Free energy of the spin-½ Heisenberg antiferromagnet in a field on the kagome lattice at T = 5

The infinite kagome lattice has sites A, B and C in each cell (x,y). The bonds are A–B, A–B(−1,0), A–C, A–C(0,−1), B–C, B–C(1,−1) and their translates, where a bare letter means cell 0. Each site has Pauli matrices σ = (X, Y, Z), and H is the sum of σᵢ·σⱼ over bonds and −Zᵢ over sites. Bound f = −T ln tr e^(−H/T) per site.

Bounds are rounded outwards (lower ones down, upper ones up). Gaps and their scale Δ come from the printed numbers, and Δ is rounded up.

Cover the lattice with copies of a tile of N sites. The product of their Gibbs states gives Nf ≤ −T ln tr e^(−H_tile/T) + ⟨cut bonds⟩ (Gibbs–Bogoliubov). For a lower bound, put bonds related by H's symmetries in one class, and divide each coupling in the tile by the share of its class that the tiles keep. H is then the mean of that tiling's symmetric images, and as f is concave in H, Nf is at least the scaled tile's free energy.

The tile 1 = A, 2 = B, 3 = C has these levels, with Sᶻ = ΣZᵢ/2.
total spin 1/2: −3 (×2)
total spin 3/2: 3
These are without the field, which adds −2 Sᶻ.
The trace is 2e^(4/5) + 2e^(2/5) + 1 + e^(−2/5) + e^(−4/5) + e^(−6/5) ≈ 9.85557, and the cut bonds add 0.04916, so f ≤ −3.7970. Scaling 1–2, 1–3, 2–3 by 2 makes the trace 2e^(7/5) + 2e^(1) + e^(−3/5) + e^(−1) + e^(−7/5) + e^(−9/5) ≈ 14.876, so f ≥ −4.4996.

The tile 1 = A(0,−1), 2 = B(0,−1), 3 = C(0,−1), 4 = A, 5 = B, 6 = C, repeated by (1,0) and (0,2), has these levels.
total spin 0: −9, −1 − 4√2, −5 (×2), −1 + 4√2
total spin 1: the characteristic polynomial has the factor E³ + E² − 33E − 1, and the levels are −7 (×2), −6.252, −5, −1 (×2), −0.030, 1, 5.283
total spin 2: 2 − √17, 1 (×3), 2 + √17
total spin 3: 7
These are without the field, which adds −2 Sᶻ.
With them unrounded, the trace is 3e^(9/5) + e^(1.65) + 3e^(7/5) + e^(1.33) + e^(1.25) + … ≈ 102.85, and the cut bonds add 0.0794, so f ≤ −3.8478. Scaling 1–2, 1–3, 2–3, 3–4, 4–5, 4–6, 5–6 by 12/7 makes the trace e^(3.09) + 2e^(14/5) + e^(2.54) + 2e^(12/5) + e^(2.28) + … ≈ 198.2, so f ≥ −4.4078.

These are the bounds from the most compact tiles found, with times that leave out that search.
N | bonds kept | f ≥ | f ≤ | time
3 | 3 of 6 | −4.4996 | −3.7970 | 0.02 s
6 | 7 of 12 | −4.4078 | −3.8478 | 0.03 s
9 | 12 of 18 | −4.2834 | −3.8829 | 0.1 s
12 | 18 of 24 | −4.2110 | −3.9255 | 4 s

Now order the sites by y, then x, then letter. Give each a shield, a few earlier sites, and let h be its bonds to earlier sites plus its field. By strong subadditivity, f is at least the mean over sites of ⟨h⟩ − T[S(site and shield) − S(shield)]. Each term alone is at least −T ln λmax(R), where R is e^(−h/T) traced over the site.
A has the earlier neighbours B(−1,0), C(0,−1), and R has eigenvalues 2.040, 2.241, 2.420, 2.604. Its shield then grows by C(1,−1), C(−1,0), C(2,−1).
B has the earlier neighbours A, C(1,−1), and R has eigenvalues 2.040, 2.241, 2.420, 2.604. Its shield then grows by C(2,−1), C(−1,0), C(3,−1).
C has the earlier neighbours B, A, and R has eigenvalues 2.040, 2.241, 2.420, 2.604. Its shield then grows by C(−1,0), C(2,−1), C(−2,0).
So −(5/3) ln(2.604 × 2.604 × 2.604) gives f ≥ −4.79. The Markov entropy decomposition instead minimizes that mean over density matrices that agree wherever their images under H's symmetries overlap, with shields grown to k sites. Its gap to the best tiling's f ≤ −3.9255 is given relative to Δ = 0.612, the most that the best lower bound lets f lie below −T ln 2.
k | unknown averages | f ≥ | gap/Δ | time
2 | 10 | −4.1139 | 31% | 0.1 s
3 | 58 | −4.0789 | 25% | 0.2 s
4 | 289 | −4.0768 | 25% | 0.8 s
5 | 1265 | −4.0768 | 25% | 6 s

These are some uncertified averages in the density matrices that attain those bounds, with a dash where none of them holds the sites.
average | k = 2 | k = 3 | k = 5
⟨XX⟩ on A, B | −0.185 | −0.177 | −0.175
⟨ZZ⟩ on A, B | −0.175 | −0.167 | −0.165
⟨Z⟩ on A | 0.094 | 0.094 | 0.095
⟨ZZ⟩ on A, C(1,−1) | 0.338 | 0.035 | 0.034
⟨ZZ⟩ on B(−1,0), C(1,−1) | – | 0.001 | 0.006
⟨ZZ⟩ on C(0,−1), C(1,−1) | – | 0.002 | 0.001
⟨ZZ⟩ on A, C(2,−1) | – | 0.042 | 0.010

For comparison, the high-temperature series −T ln 2 − (7/2)T⁻¹ + 2T⁻² + (55/12)T⁻³ is no bound. It is set beside the bounds on f here.
T | k = 3 ≥ | tiles ≤ | series
20 | −14.033 | −13.995 | −14.032
10 | −7.261 | −7.184 | −7.257
5 | −4.079 | −3.925 | −4.049
5/2 | −2.776 | −2.473 | −2.520
5/4 | −2.370 | −1.869 | −0.040